19 to 81 fermions held together by a logarithmic potential in two dimensions

N identical fermions move in the two-dimensional continuum at zero total momentum, with H = Σpᵢ²/2m + Σv(rᵢⱼ) over all pairs and v(r) = ln r. Units are ħ = m = 1. They have four spin states. Bound the bottom E of the spectrum when these hold 5 + 5 + 5 + 4, 9 + 9 + 9 + 8 or 21 + 20 + 20 + 20 particles.

Bounds are rounded outwards (lower ones down, upper ones up), with each boson energy in the summary rounded up. Gaps come from the printed numbers.

Pairs. At zero total momentum H is the sum over pairs of ap² + v with a = 2/N (Hall–Post), so an even pair is above that operator's lowest even level, and an odd pair above its lowest odd one. Even pairs outnumber odd ones by at most Σ(column − row) over the Young diagram whose columns are the spin populations.
Stars. H is also half the sum, over each choice of a central particle, of the others moving independently around it in ap² + v with a = 1/(N − 1) (Lévy-Leblond). They must fill its levels by Pauli's rule. Let Fₙ be the sum of the lowest n states; labels such as 1p count the levels within a partial wave. A spin state with n particles then contributes [(N − n)Fₙ + nFₙ₋₁]/2.
Upper bounds come from determinants of oscillator orbitals, the lowest being exp(−r²/2s), filled in the order x, y, xx, xy, …. With Q quanta, their internal kinetic energy is (Q + (N − 1))/2s, and their potential energy is a sum of Talmi integrals Iₖ, the means of v in the densities r²ᵏ exp(−r²/2s). As v is concave in r², any tangent α + λr² lies above it, and that solvable problem bounds E from the same side (envelope theory).

N = 5 + 5 + 5 + 4. At a = 2/19 the even and odd levels are at least −0.5992 and 0.2605. The diagram gives −9, so at least 90 of the 171 pairs are odd, and E ≥ 81 × (−0.5992) + 90 × 0.2605 ≥ −25.1. At a = 1/18 the lowest states are at or above −0.9187 (1s), −0.0590 (1p ×2), 0.2160 (2s) and 0.3991 (1d ×2), so E ≥ 21 F₅ + 15 F₄ + 2 F₃ = 21 × (−0.4216) + 15 × (−0.8207) + 2 × (−1.0367) ≥ −23.3. The determinant has Q = 22 and ⟨H⟩ = 20/s + (117/2)I₀ + (131/2)I₁ + (53/4)I₂ + 18I₃ + (63/4)I₄. At s = 0.234, I₀, I₁, … ≈ −0.6683, −0.1683, 0.08175, 0.2484, 0.3734, so ⟨H⟩ ≈ 85.5 − 38.7 and E ≤ 46.8. The tangent at r = 1.02 has α ≈ −0.4802 and λ ≈ 0.4806, so E ≤ 171α + 40√(38λ) ≤ 88.9.

N = 9 + 9 + 9 + 8. At a = 2/35 the even and odd levels are at least −0.9046 and −0.0450. The diagram gives −85, so at least 340 of the 595 pairs are odd, and E ≥ 255 × (−0.9046) + 340 × (−0.0450) ≥ −246.0. At a = 1/34 the lowest states are at or above −1.2367 (1s), −0.3770 (1p ×2), −0.1020 (2s), 0.0811 (1d ×2), 0.2462 (2p ×2) and 0.3946 (1f ×2), so E ≥ 39 F₉ + 27 F₈ + 4 F₇ = 39 × (−1.0435) + 27 × (−1.4381) + 4 × (−1.6843) ≥ −86.3. The determinant has Q = 65 and ⟨H⟩ = 49.5/s + ⟨V⟩. At s = 0.166, ⟨H⟩ ≈ 298.2 − 155.0 and E ≤ 143.2. The tangent at r = 0.985 has α ≈ −0.5151 and λ ≈ 0.5153, so E ≤ 595α + 99√(70λ) ≤ 288.2.

N = 21 + 20 + 20 + 20. At a = 2/81 the even and odd levels are at least −1.325 and −0.465. The diagram gives −660, so at least 1950 of the 3240 pairs are odd, and E ≥ 1290 × (−1.325) + 1950 × (−0.465) ≥ −2616. At a = 1/80 the lowest states are at or above −1.665 (1s), −0.805 (1p ×2), −0.530 (2s), −0.347 (1d ×2), −0.182 (2p ×2), −0.034 (1f ×2), −0.014 (3s), 0.084 (2d ×2), 0.203 (3p ×2), 0.205 (1g ×2), 0.297 (2f ×2), 0.324 (4s) and 0.389 (3d ×2), so E ≥ 30 F₂₁ + 102 F₂₀ + 30 F₁₉ = 30 × (−2.654) + 102 × (−3.043) + 30 × (−3.367) ≥ −492. The determinant has Q = 265 and ⟨H⟩ = 172.5/s + ⟨V⟩. At s = 0.106, ⟨H⟩ ≈ 1627 − 941 and E ≤ 686. The tangent at r = 0.958 has α ≈ −0.5429 and λ ≈ 0.5448, so E ≤ 3240α + 345√(162λ) ≤ 1483.

Summary. The first bound puts every pair in the even level. The gap is between the best lower bound and the upper one, relative to the trial state's kinetic energy.
N | no Pauli rule | parity | stars | upper bound | gap
5 + 5 + 5 + 4 | −102.5 | −25.1 | −23.3 | 46.8 | 82% (stars)
9 + 9 + 9 + 8 | −538.3 | −246.0 | −86.3 | 143.2 | 77% (stars)
21 + 20 + 20 + 20 | −4293 | −2616 | −492 | 686 | 72% (stars)
Subtracting the energy of a Gaussian state of as many bosons proves that antisymmetry costs at least −23.3 + 97.0 = 73.7 for N = 19, −86.3 + 519.5 = 433.2 for N = 35 and −492 + 4188 = 3696 for N = 81.